Landau levels with both Rashba and Dresselhaus coupling

An electron in the continuum plane has H = ½π² + 0.4(σ_xπ_y − σ_yπ_x) + 0.3(σ_xπ_x − σ_yπ_y) − 0.25σ_z, with π = p + ½(−y, x) for a field B = 1, Pauli matrices σ and ħ = m = e = 1. With n the Landau index, the parity (−1)ⁿσ_z is conserved. Enclose E, the third Landau level of parity −1.

Bounds, including intermediate ones, are rounded outwards (lower ones down, upper ones up). Relative gaps and percentages come from the printed numbers.

The state (n, σ_z) has energy (n + ½) − 0.25σ_z. The Rashba term joins (n, ↑) to (n + 1, ↓), with the squared element 2·1·0.4²(n + 1) = 0.32(n + 1). The Dresselhaus term joins (n, ↓) to (n + 1, ↑), with 0.18(n + 1). The sector is a chain with energies aᵢ and bonds bᵢ from i to i + 1:
i | n, spin | aᵢ | bᵢ²
0 | 0, ↓ | 0.75 | 0.18
1 | 1, ↑ | 1.25 | 0.64
2 | 2, ↓ | 2.75 | 0.54
3 | 3, ↑ | 3.25 | 1.28
4 | 4, ↓ | 4.75 | 0.9
5 | 5, ↑ | 5.25 | 1.92
6 | 6, ↓ | 6.75 | 1.26
7 | 7, ↑ | 7.25 | 2.56
8 | 8, ↓ | 8.75 | 1.62
9 | 9, ↑ | 9.25 | 3.2
10 | 10, ↓ | 10.75 | 1.98
11 | 11, ↑ | 11.25 | 3.84

Cutting the chain gives upper bounds. For lower bounds, Cauchy–Schwarz trades each bond b of the tail for shifts −w and −b²/w of its two sites. If the tail then stays above ε, there are at most as many levels below ε as negative pivots dᵢ = aᵢ − ε − bᵢ²/dᵢ₊₁.

Keep 5 sites, with w alternating between 0.36 and 0.47 from b₄ on. Site 5 becomes 5.25 − 0.47 − 0.9/0.36 ≥ 2.280, and site 6 becomes 6.75 − 0.36 − 1.92/0.47 ≥ 2.304. Every two sites these rise by 1.0 and 0.64. At ε = 2.230:
  d₄ = 2.52 − 0.36 ≈ 2.16
  d₃ = 1.02 − 1.28/2.16 ≈ 0.427407
  d₂ = 0.52 − 0.54/0.427407 ≈ −0.74343
  d₁ = −0.98 + 0.64/0.74343 ≈ −0.11913
  d₀ = −1.48 + 0.18/0.11913 ≈ 0.031
With two negative pivots, E ≥ 2.230. The plain cut at ε = 2.276 has
  d₄ = 2.474
  d₃ = 0.974 − 1.28/2.474 ≈ 0.45662
  d₂ = 0.474 − 0.54/0.45662 ≈ −0.7086
  d₁ = −1.026 + 0.64/0.7086 ≈ −0.1228
  d₀ = −1.526 + 0.18/0.1228 ≈ −0.060
With three negative pivots, E ≤ 2.276.

Keep 10 sites, with w alternating between 0.39 and 0.23 from b₉ on. Site 10 becomes 10.75 − 0.23 − 3.2/0.39 ≥ 2.31487179, and site 11 becomes 11.25 − 0.39 − 1.98/0.23 ≥ 2.25130434. Every two sites these rise by 0.36 and 0.43. At ε = 2.23169129:
  d₉ = 7.01830871 − 0.39 ≈ 6.6283087
  d₈ = 6.51830871 − 1.62/6.6283087 ≈ 6.27390247
  d₇ = 5.01830871 − 2.56/6.27390247 ≈ 4.610269214
  d₆ = 4.51830871 − 1.26/4.610269214 ≈ 4.2450057983
  d₅ = 3.01830871 − 1.92/4.2450057983 ≈ 2.56601250801
  d₄ = 2.51830871 − 0.9/2.56601250801 ≈ 2.167569967616
  d₃ = 1.01830871 − 1.28/2.167569967616 ≈ 0.427785673086
  d₂ = 0.51830871 − 0.54/0.427785673086 ≈ −0.74400565435
  d₁ = −0.98169129 + 0.64/0.74400565435 ≈ −0.12148277376
  d₀ = −1.48169129 + 0.18/0.12148277376 ≈ 0.00000027
With two negative pivots, E ≥ 2.23169129. The plain cut at ε = 2.23169140 has
  d₉ = 7.0183086
  d₈ = 6.5183086 − 1.62/7.018309 ≈ 6.2874838
  d₇ = 5.0183086 − 2.56/6.2874838 ≈ 4.61115049
  d₆ = 4.5183086 − 1.26/4.61115049 ≈ 4.2450579215
  d₅ = 3.0183086 − 1.92/4.2450579215 ≈ 2.5660179516
  d₄ = 2.5183086 − 0.9/2.5660179516 ≈ 2.1675706017
  d₃ = 1.0183086 − 1.28/2.1675706017 ≈ 0.4277857358
  d₂ = 0.5183086 − 0.54/0.4277857358 ≈ −0.744005579
  d₁ = −0.9816914 + 0.64/0.744005579 ≈ −0.121482797
  d₀ = −1.4816914 + 0.18/0.121482797 ≈ −0.00000013
With three negative pivots, E ≤ 2.23169140.

In exact arithmetic, with gaps relative to the cyclotron energy 1:
sites | first w | lower | upper | relative gap | seconds
3 | 1.1 | 1.9 | 3.2 | 1.3 | 0.03
4 | 0.6 | 2.22 | 2.54 | 0.32 | 0.04
5 | 0.36 | 2.230 | 2.276 | 0.046 | 0.04
6 | 0.46 | 2.2315 | 2.2389 | 0.0074 | 0.03
8 | 0.41 | 2.231691 | 2.231736 | 4.5e-5 | 0.04
10 | 0.39 | 2.23169129 | 2.23169140 | 1.1e-7 | 0.04
12 | 0.38 | 2.23169129436 | 2.23169129450 | 1.4e-10 | 0.03

The eigenstate's weights on sites 0 to 9 are about 0.0122, 0.1488, 0.1720, 0.5076, 0.1383, 0.0189, 0.0020, 1.2e-4, 7.8e-6 and 2.9e-7 (uncertified). They give ⟨σ_z⟩ ≈ 0.351. Second-order perturbation theory from site 2 gives 2.75 + 0.64/1.5 − 0.54/0.5 ≈ 2.097, which is below the best lower bound by 13% of 1.

The first three levels of each parity:
parity | level | lower | upper
+1 | 1 | 0.04004 | 0.04005
+1 | 2 | 1.31482 | 1.31484
+1 | 3 | 2.27153 | 2.27154
−1 | 1 | 0.41353 | 0.41354
−1 | 2 | 1.17052 | 1.17053
−1 | 3 | 2.23169 | 2.23170
The ground level has parity +1, and the first gap lies between 0.37348 and 0.37350, against 0.5 without spin–orbit coupling.